LiBe⁶⁺ at a bond length of 6, lowest π state: a moment bootstrap for the energy, and which identities to add

An electron moves around two fixed nuclei on the z axis: A, of charge 4, at z = −3, and B, of charge 3, at z = 3. Its distances are a from A and b from B. E is the lowest level with angular momentum 1 about the z axis. In atomic units, without the constant Coulomb energy between A and B,
  H = −∇²/2 + V, with V = −4/a − 3/b.
A large variational calculation gives E ≈ −2.49685 (computed), and the continuum for this symmetry starts at 0. The task is to prove a lower bound without a basis set.

Use the prolate spheroidal coordinates λ = (a + b)/6 and μ = (a − b)/6, and let p = λ² − μ², so that λ ≥ 1, −1 ≤ μ ≤ 1 and V = μ/(3p) − 7λ/(3p). The lowest state is unique and has no nodes beyond those that its symmetry forces, so it is χ times a function of λ and μ, where χ = x + iy. As ∇²χ = 0, ∇²(χf) = χΔf, where Δf = ∇²f + 2∇χ·∇f/χ. Then
  |∇λ|² = (λ² − 1)/(9p), |∇μ|² = (1 − μ²)/(9p), ∇λ·∇μ = 0, Δλ = 4λ/(9p), Δμ = −4μ/(9p).

Let ψ be the lowest state, ⟨X⟩ the mean of X with weight |ψ|², and g = ∇ ln(ψ/χ). For any function f, ⟨f(H − E)⟩ = 0, which after integrating by parts reads
  ⟨f|g|²/2 + f(V − E) − Δf/4⟩ = 0.
For any vector field Y, integrating by parts gives
  ⟨Y·g + div Y/2⟩ = 0,
where div includes the weight |χ|², so that div(h∇v) = ∇h·∇v + hΔv. Here Y and ∇f must stay bounded near the charges, have no jumps, and grow at most like a power, so that no boundary term is left. The bootstrap keeps a few of these identities, forgets that they come from a wave function, and allows any probability distribution of the configuration and of g that satisfies them. The bound is the lowest energy of any allowed distribution. An identity that this distribution already satisfies can't improve it alone. One that it violates may not either, if other distributions tie with it. To prove a bound, add the identities with multipliers, so that f and Y become sums. Completing the square in g gives
  ⟨f(V − E) − Δf/4 + div Y/2 − |Y|²/(2f)⟩ ≤ 0, provided that f ≥ 0.
So if the function in these brackets is nowhere negative with E₀ in place of E, then (E − E₀)⟨f⟩ ≥ 0, and E ≥ E₀. “Proved” means that this was verified rigorously for all configurations by Bernstein subdivision. Proved bounds are rounded down, and the gaps and their percentages come from the bounds and E as printed. Limits are for ε → 0⁺, and a vanishing probability can still add to a mean that is large there. The distributions are rounded, so they meet even the kept identities only to within about 3% of their terms.

Each round scans a list of 19 simple identities for single additions, taking each f with its matching Y. It also looks for groups, by adding all the identities up to some degree and, if they gain, dropping the least useful in turn. It sets aside additions that gain too little, are numerically doubtful, or would bring more than 6 new identities or 17 in all. Of the rest it keeps the one with the largest estimate of ln(old gap/new gap)/(n + 1), even if another has a better bound. Here n is the number of identities added, and the gap is to the computed E. Any other additions shown are picked afterwards, and only if their bounds are worse and don't nearly tie. The tests on the distributions also come afterwards, and play no part in the choice.

Start with (1) and (2):
  (1) f = 1: ⟨|g|²⟩/2 + ⟨μ/p⟩/3 − 7⟨λ/p⟩/3 − E = 0.
  (2) Y = ∇λ: ⟨∇λ·g⟩ + 2⟨λ/p⟩/9 = 0.
With f = 1 and Y = 12∇λ, E ≥ −8 is proved, which leaves a gap of 5.5 to the computed E.
The allowed distribution with the lowest energy is about this one (computed), which no wave function has:
  probability 1 at λ = 1/ε + 1, μ = 0 (far away, in the midplane), with g = −12∇λ
  probability 12ε at λ = 1, μ = ε − 1 (at A), with g = −12∇λ

Round 1. Some of the candidate identities, tested on this distribution with E = −8:
  (3) Y = μ∇μ: ⟨μ∇μ·g⟩ + ⟨1/p⟩/18 − 5⟨μ²/p⟩/18 = 0.
    Here the left side is 0 + 0.33 − 1.67 ≈ −1.34.
  (4) f = μ: ⟨μ|g|²⟩/2 + ⟨μ/p⟩/9 − 7⟨λμ/p⟩/3 + ⟨μ²/p⟩/3 − E⟨μ⟩ = 0.
    Here the left side is 0 − 0.7 + 14.0 + 2.0 + 0 ≈ 15.3.
  (5) Y = μ∇λ: ⟨μ∇λ·g⟩ + 2⟨λμ/p⟩/9 = 0.
    Here the left side is 0 − 1.33 ≈ −1.33.
  (6) Y = ∇μ: ⟨∇μ·g⟩ − 2⟨μ/p⟩/9 = 0.
    Here the left side is 0 + 1.33 ≈ 1.33.
Adding identities to those kept so far would give (computed):
  (3): E ≥ −2.7
  (4) and (5): E ≥ −7.7
  (6): E ≥ −6.1
Keep (3). With f = 1 and Y = 6.4∇λ − 6.5μ∇μ, E ≥ −2.656 is proved, which leaves a gap of 0.16.
The allowed distribution with the lowest energy is about this one (computed), which no wave function has:
  probability 1 at λ = 1.169, μ = −0.85 (0.96 from A), with g = −6.4∇λ − 5.53∇μ

Round 2. Some of the candidate identities, tested on this distribution with E = −2.656:
  (7) f = λμ: ⟨λμ|g|²⟩/2 + ⟨λμ²/p⟩/3 − 7⟨λ²μ/p⟩/3 − E⟨λμ⟩ = 0.
    Here the left side is −2.01 + 0.44 + 4.21 − 2.64 ≈ 0.00.
  (8) Y = λμ∇λ: ⟨λμ∇λ·g⟩ + 5⟨λ²μ/p⟩/18 − ⟨μ/p⟩/18 = 0.
    Here the left side is 0.402 − 0.501 + 0.073 ≈ −0.026.
  (6) as above.
    Here the left side is −0.265 + 0.293 ≈ 0.028.
  (4) as above.
    Here the left side is −1.72 − 0.15 + 3.60 + 0.37 − 2.26 ≈ −0.16.
  (5) as above.
    Here the left side is 0.344 − 0.343 ≈ 0.001.
  (9) f = λ: ⟨λ|g|²⟩/2 − ⟨λ/p⟩/9 − 7⟨λ²/p⟩/3 + ⟨λμ/p⟩/3 − E⟨λ⟩ = 0.
    Here the left side is 2.37 − 0.20 − 4.95 − 0.51 + 3.10 ≈ −0.19.
  (10) Y = λ∇λ: ⟨λ∇λ·g⟩ + 5⟨λ²/p⟩/18 − ⟨1/p⟩/18 = 0.
    Here the left side is −0.473 + 0.589 − 0.086 ≈ 0.030.
Adding identities to those kept so far would give (computed):
  (7) and (8): no gain (meaning under about 1% of what is left to gain)
  (4), (5) and (6): E ≥ −2.520
  (9) and (10): E ≥ −2.651
  (5): no gain
Keep (4), (5) and (6). Leaving one of them out would give, for example (computed):
  (5) and (6) alone: E ≥ −2.605
  (4) and (6) alone: E ≥ −2.604
With f = 1 − 0.78μ and Y = (6.16 − 4.8μ)∇λ + (4 − 6.26μ)∇μ, E ≥ −2.521 is proved, which leaves a gap of 0.024.
The allowed distribution with the lowest energy is about this one (computed), which no wave function has:
  probability 0.85 at λ = 1.175, μ = −0.85 (0.98 from A), with g = −6.16∇λ − 5.6∇μ
  probability 0.15 at λ = 1.175, μ = 0.83 (1.0 from B), with g = −6.17∇λ + 3.39∇μ

Round 3. Some of the candidate identities, tested on this distribution with E = −2.521:
  (11) Y = μ²∇μ: ⟨μ²∇μ·g⟩ + ⟨μ/p⟩/9 − ⟨μ³/p⟩/3 = 0.
    Here the left side is −0.144 − 0.102 + 0.223 ≈ −0.023.
  (9) as above.
    Here the left side is 2.21 − 0.20 − 4.86 − 0.36 + 2.96 ≈ −0.25.
  (10) as above.
    Here the left side is −0.462 + 0.578 − 0.084 ≈ 0.032.
  (12) Y = μ²∇λ: ⟨μ²∇λ·g⟩ + 2⟨λμ²/p⟩/9 = 0.
    Here the left side is −0.282 + 0.283 ≈ 0.001.
Adding identities to those kept so far would give (computed):
  (11): E ≥ −2.5088
  (9) and (10): E ≥ −2.5187
  (12): no gain
Keep (11). With f = 1 − 0.716μ and Y = (6.144 − 4.4μ)∇λ + (4.3 − 6.092μ − 0.6μ²)∇μ, E ≥ −2.5091 is proved, which leaves a gap of 0.012.
The allowed distribution with the lowest energy is about this one (computed), which no wave function has:
  probability 0.819 at λ = 1.175, μ = −0.77 (1.2 from A), with g = −6.14∇λ − 5.57∇μ
  probability 0.16 at λ = 1.18, μ = −1 (on the axis, 0.54 from A), with g = −6.14∇λ − 5.71∇μ
  probability 0.021 at λ = 1.179, μ = 0.83 (1.0 from B), with g = −6.14∇λ + 2.88∇μ

Round 4. Some of the candidate identities, tested on this distribution with E = −2.5091:
  (12) as above.
    Here the left side is −0.275 + 0.273 ≈ −0.002.
  (9) as above.
    Here the left side is 2.26 − 0.19 − 4.77 − 0.46 + 2.95 ≈ −0.21.
  (10) as above.
    Here the left side is −0.455 + 0.568 − 0.082 ≈ 0.031.
  (13) Y = λ∇μ: ⟨λ∇μ·g⟩ − 2⟨λμ/p⟩/9 = 0.
    Here the left side is −0.304 + 0.309 ≈ 0.005.
Adding identities to those kept so far would give (computed):
  (12): no gain
  (9), (10) and (13): E ≥ −2.5048
  (13): no gain
Keep (9), (10) and (13). Leaving one of them out would give, for example (computed):
  (9) and (10) alone: E ≥ −2.5087
  (9) and (13) alone: no gain
With f = 1 + 2.443λ − 1.47μ and Y = (4.657 + 16.4λ − 10.4μ)∇λ + (−3.7 + 16λ − 20.986μ − 5.3μ²)∇μ, E ≥ −2.5051 is proved, which leaves a gap of 0.0083.
The allowed distribution with the lowest energy is about this one (computed), which no wave function has:
  probability 0.831 at λ = 1.167, μ = −0.77 (1.2 from A), with g = −6.38∇λ − 5.62∇μ
  probability 0.15 at λ = 1.2, μ = −1 (on the axis, 0.60 from A), with g = −6.43∇λ − 5.77∇μ
  probability 0.011 at λ = 2.1, μ = 1 (on the axis, 3.3 from B), with g = −6.16∇λ − 0.78∇μ
  probability 0.008 at λ = 1, μ = 0.84 (between A and B, 0.48 from B), with g = −5.58∇λ + 4.11∇μ
  probability 0.12ε at λ = 1, μ = ε − 1 (at A), with g = −6.4∇λ − 5.7∇μ
  probability 0.029ε at λ = 1/ε + 1, μ = 0 (far away, in the midplane), with g = −6.71∇λ − 6.55∇μ

Round 5. Some of the candidate identities, tested on this distribution with E = −2.5051:
  (7) as above.
    Here the left side is −1.85 + 0.41 + 3.84 − 2.25 ≈ 0.15.
  (8) as above.
    Here the left side is 0.362 − 0.458 + 0.067 ≈ −0.029.
  (14) f = λμ²: ⟨λμ²|g|²⟩/2 − ⟨λ/p⟩/18 + ⟨λμ²/p⟩/6 − 7⟨λ²μ²/p⟩/3 + ⟨λμ³/p⟩/3 − E⟨λμ²⟩ = 0.
    Here the left side is 1.61 − 0.10 + 0.21 − 3.40 − 0.34 + 1.96 ≈ −0.06.
  (15) Y = λμ²∇λ: ⟨λμ²∇λ·g⟩ + 5⟨λ²μ²/p⟩/18 − ⟨μ²/p⟩/18 = 0.
    Here the left side is −0.336 + 0.405 − 0.059 ≈ 0.010.
Adding identities to those kept so far would give (computed):
  (14) and (15): E ≥ −2.5045
  (7), (8), (14) and (15): E ≥ −2.5020
  (7) and (8): E ≥ −2.5038
Keep (7), (8), (14) and (15). Leaving one of them out would give, for example (computed):
  (7), (8) and (14) alone: E ≥ −2.5035
  (7), (8) and (15) alone: E ≥ −2.5031
With f = 1 + 1.276λ − 0.336μ − 0.67λμ − 0.41λμ² and Y = (6.1575 + 8.3λ − 1.8μ − 5λμ − 3λμ²)∇λ + (0.2 + 9λ − 12.86μ − 5.17μ²)∇μ, E ≥ −2.5023 is proved, which leaves a gap of 0.0055.
One more round was tried, but did not end in a better proved bound.

With 14 identities, the gap is 0.099% of the first one, and 0.22% of the binding energy.